Weighted clusters for the spin-1/2 ring-exchange model on the stacked J₁–J₂ honeycomb lattice, J = (1, 1, 1), K = 0.5

Spins 1/2 sit on the infinite stacked J₁–J₂ honeycomb lattice (identical layers directly above each other). Its 3D cell has two sites (A1, A2), and A2(−1,0,0) is A2 shifted by (−1,0,0) cells. Each cell's eleven bonds form three symmetry classes:
class 1, J₁ = 1: A1–A2, A1–A2(−1,0,0), A1–A2(0,−1,0) (in a layer, making sheets)
class 2, J₂ = 1: A1–A1(1,0,0), A1–A1(0,1,0), A1–A1(1,−1,0), A2–A2(1,0,0), A2–A2(0,1,0), A2–A2(1,−1,0) (in a layer, making sheets)
class 3, J₃ = 1: A1–A1(0,0,1), A2–A2(0,0,1) (between layers, making chains)
H = Σ J Sᵢ·Sⱼ + K Σ R counts each bond once, with K = 0.5 and ħ = 1. Each cell has a term R on the rings A1–A1(0,0,1)–A2(−1,0,1)–A2(−1,0,0), A1–A1(0,0,1)–A2(0,−1,1)–A2(0,−1,0) and A1–A1(0,0,1)–A2(0,0,1)–A2. It is the cyclic permutation of the four spins plus its inverse. Bound the ground-state energy per site, e.

Bounds are rounded outwards (lower ones down, upper ones up). Unless stated otherwise, gaps and percentages come from the printed numbers.

Let c₁, c₂, c₃ be the means of ⟨S·S⟩ over each class and r that of ⟨R⟩ over the rings. Then e = 1.5 c₁ + 3c₂ + c₃ + 0.75 r. One bond has S·S = −3/4, 1/4 at total spin 0, 1, with levels −0.75, 0.25. R lies between −2 and 2. Term by term, e ≥ −(11/2) × 0.75 − (3/2) × 1 = −5.6250.

Any state bounds e from above. These repeat a unit along the given cell vectors, perhaps with commuting or disjoint gates on top, so that interval arithmetic can evaluate them on the infinite lattice.
optimized unit | repeated by | e ≤
four unentangled spins | (1,0,0) (0,1,1) (0,1,−1) | −0.625 + 10⁻⁶
one 16-site cluster | (1,0,2) (1,0,−2) (1,−2,0) | −0.8563
one 16-site cluster joined by four 4-site gates | (1,0,2) (1,0,−2) (1,−2,0) | −0.9322

For Anderson's cluster bound, spread one cell's total couplings, 3 for c₁, 6 for c₂, 2 for c₃ and 1.5 for r, over the matching terms in a cluster, to make an operator W. Averaged over its symmetry copies, ⟨W⟩ = 2e in the ground state, so e ≥ λ/2 for its lowest eigenvalue λ. The weights can be tuned, and other terms added with weights that cancel over equivalent places, since neither changes that average. These are five of 38 clusters tried with tuned weights, each the best trade-off of bound and simplicity in its size range, except III, picked as a weaker contrast:
I, a class-3 bond with six of its 20 neighbours: A1, A1(0,0,1), A2, A2(−1,0,0), A2(0,−1,0), A2(0,0,1), A2(−1,0,1), A2(0,−1,1)
II, a square with six of its 30 neighbours: A1, A1(1,0,0), A1(1,0,1), A1(0,0,1), A2, A2(0,0,1), A1(0,1,0), A1(0,1,1), A1(1,−1,0), A1(1,−1,1)
III, a class-3 bond with eight of its 20 neighbours: A1, A1(0,0,1), A1(0,0,−1), A1(0,0,2), A2, A2(−1,0,0), A2(0,−1,0), A2(0,0,1), A2(−1,0,1), A2(0,−1,1)
IV, A1 with five of its eleven neighbours and six further sites: A1, A1(0,0,1), A1(0,0,−1), A2, A2(−1,0,0), A2(0,−1,0), A2(0,0,1), A2(0,0,−1), A2(−1,0,1), A2(−1,0,−1), A2(0,−1,1), A2(0,−1,−1)
V, A1 with five of its eleven neighbours and nine further sites: A1, A1(0,0,1), A1(0,0,−1), A2, A2(−1,0,0), A2(0,−1,0), A2(1,−1,0), A2(−1,1,0), A2(−1,−1,0), A2(0,0,1), A2(0,0,−1), A2(−1,0,1), A2(−1,0,−1), A2(0,−1,1), A2(0,−1,−1)

The table has certified lower bounds on e, with the number of free weights in brackets. The gap is from a row's best bound to the best trial state's energy, relative to 1.1197, that state's depth below the infinite-temperature energy 0.1875.
cluster | sites | bonds by class | equal weights | tuned weights | added pair terms | added four-site terms | gap | seconds
I | 8 | 6+6+4 | −2.0457 | −2.0447 (1) | none free | none free | 99% | 0.2
II | 10 | 6+10+5 | −2.1513 | −1.9793 (7) | −1.9723 (10) | −1.9326 (57) | 89% | 0.7
III | 10 | 6+6+6 | −2.0547 | −2.0443 (2) | −1.9972 (3) | −1.9910 (7) | 95% | 0.3
IV | 12 | 9+9+8 | −1.8177 | −1.8005 (3) | −1.7959 (5) | −1.7424 (29) | 72% | 1
V | 15 | 9+15+8 | −1.7789 | −1.6527 (4) | −1.6458 (7) | not run | 64% | 12
On V, tuned weights close 15% of the gap from −1.7789 and added pair terms 0.81%.

Number the sites of V from 1 to 15. Each row's terms share its weight evenly.
for | terms | equal weight | mean in a ground state of that W | tuned weight
c₁ | 1–4, 1–5, 1–6 | 1 | −0.168 | 2.51
c₁ | 2–10, 2–12, 2–14, 3–11, 3–13, 3–15 | 2 | −0.239 | 0.49
c₂ | 4–5, 4–6, 5–6 | 1.2 | −0.062 | 3.39
c₂ | 4–7, 4–8, 5–8, 5–9, 6–7, 6–9 | 2.4 | −0.272 | 2.66
c₂ | 10–12, 10–14, 11–13, 11–15, 12–14, 13–15 | 2.4 | −0.209 | −0.05
c₃ | 1–2, 1–3 | 0.5 | −0.133 | 0.35
c₃ | 4–10, 4–11, 5–12, 5–13, 6–14, 6–15 | 1.5 | −0.074 | 1.65
r | 1–2–10–4, 1–2–12–5, 1–2–14–6, 3–1–4–11, 3–1–5–13, 3–1–6–15 | 1.5 | −1.004 | 1.5
Equal weights let c₂ be −0.272 on 4–7 but −0.062 on the equivalent 4–5. Tuning gives these two terms the weights 0.44 and 1.1, and both means become −0.166 in a mixture of the tuned W's lowest states. For total Sᶻ = 1/2, 3/2, 5/2, 7/2, 9/2, W's lowest levels are −3.3054, −3.2788, −3.2679, −3.2348, −2.7997, and no other sector goes below the least of them. With these rounded weights, interval Cholesky factorization proves W ≥ −3.3055, so e ≥ −1.6528. The table's −1.6527 comes from a separate certificate, with the weights tuned to seven decimals.

That optimum still tells apart operators that the lattice makes equivalent. Added terms equalize the sets (a) and (b) in turn, each the best of up to four tried, using two of the three further free weights.
set | added terms | mean just before its turn | weight
(a) | S·S on 2–3 | −0.111 | 0.17
(a) | S·S on 10–11, 12–13, 14–15 | −0.204 | −0.17
(b) | S·S on 4–12, 4–13, 4–14, 4–15, 5–10, 5–11, 5–14, 5–15, 6–10, 6–11, 6–12, 6–13 | 0.033 | 0.2
(b) | S·S on 7–10, 7–11, 7–14, 7–15, 8–10, 8–11, 8–12, 8–13, 9–12, 9–13, 9–14, 9–15 | −0.001 | −0.2
The eight earlier weights are now 2.48, 0.52, 3.29, 2.71, 0, 0.53, 1.47, 1.5. With this rounding, W ≥ −3.2923, so e ≥ −1.6462, a gain of 0.0066. With unrounded weights, the two steps bring 63% and 37% of the gain. The table's −1.6458 comes from a separate certificate, with all seven free weights tuned to seven decimals.

The best lower bound is the table's entry for V with added pair terms, whose certificate isn't printed. So −1.6458 ≤ e ≤ −0.9322, which is 0.3072 to 1.0208 below the unentangled state's −0.625. Diagonalizing 18 sites with periods (2,−1,−1) (1,0,2) (1,−2,1) gives an uncertified −1.1085.
uncertified mean | optimum of cluster V | best trial state | difference × coefficient in e
c₁ | −0.1584 | −0.0708 | 0.1314
c₂ | −0.1666 | −0.0556 | 0.3330
c₃ | −0.1443 | −0.2089 | −0.0646
r | −1.0186 | −0.6007 | 0.3134
The last column adds up to 0.7132, which differs from cluster V's gap of 0.7136 owing to rounding.

Retuning cluster IV, without added terms, at other values of K gives these bounds, beside its uncertified means:
K | e ≥ | c₁ | c₂ | c₃ | r
−0.1 | −1.3472 | −0.21 | −0.23 | −0.22 | 0.81
0.1 | −1.2575 | −0.24 | −0.24 | −0.04 | −0.79
0.3 | −1.5156 | −0.23 | −0.24 | −0.06 | −0.91
0.7 | −2.1034 | −0.17 | −0.22 | −0.12 | −1.03
0.9 | −2.4209 | −0.13 | −0.20 | −0.15 | −1.08
1.3 | −3.0840 | −0.10 | −0.19 | −0.17 | −1.12
Used as a trial state at another K, the original ground state has energy e + (1.5 r)(K − 0.5), which can't be below that row's bound. Since e ≤ −0.9322, K = 1.3 gives r ≥ (−3.0840 + 0.9322)/1.2 ≥ −1.794 and K = −0.1 gives r ≤ (−1.3472 + 0.9322)/(−0.9) ≤ 0.462.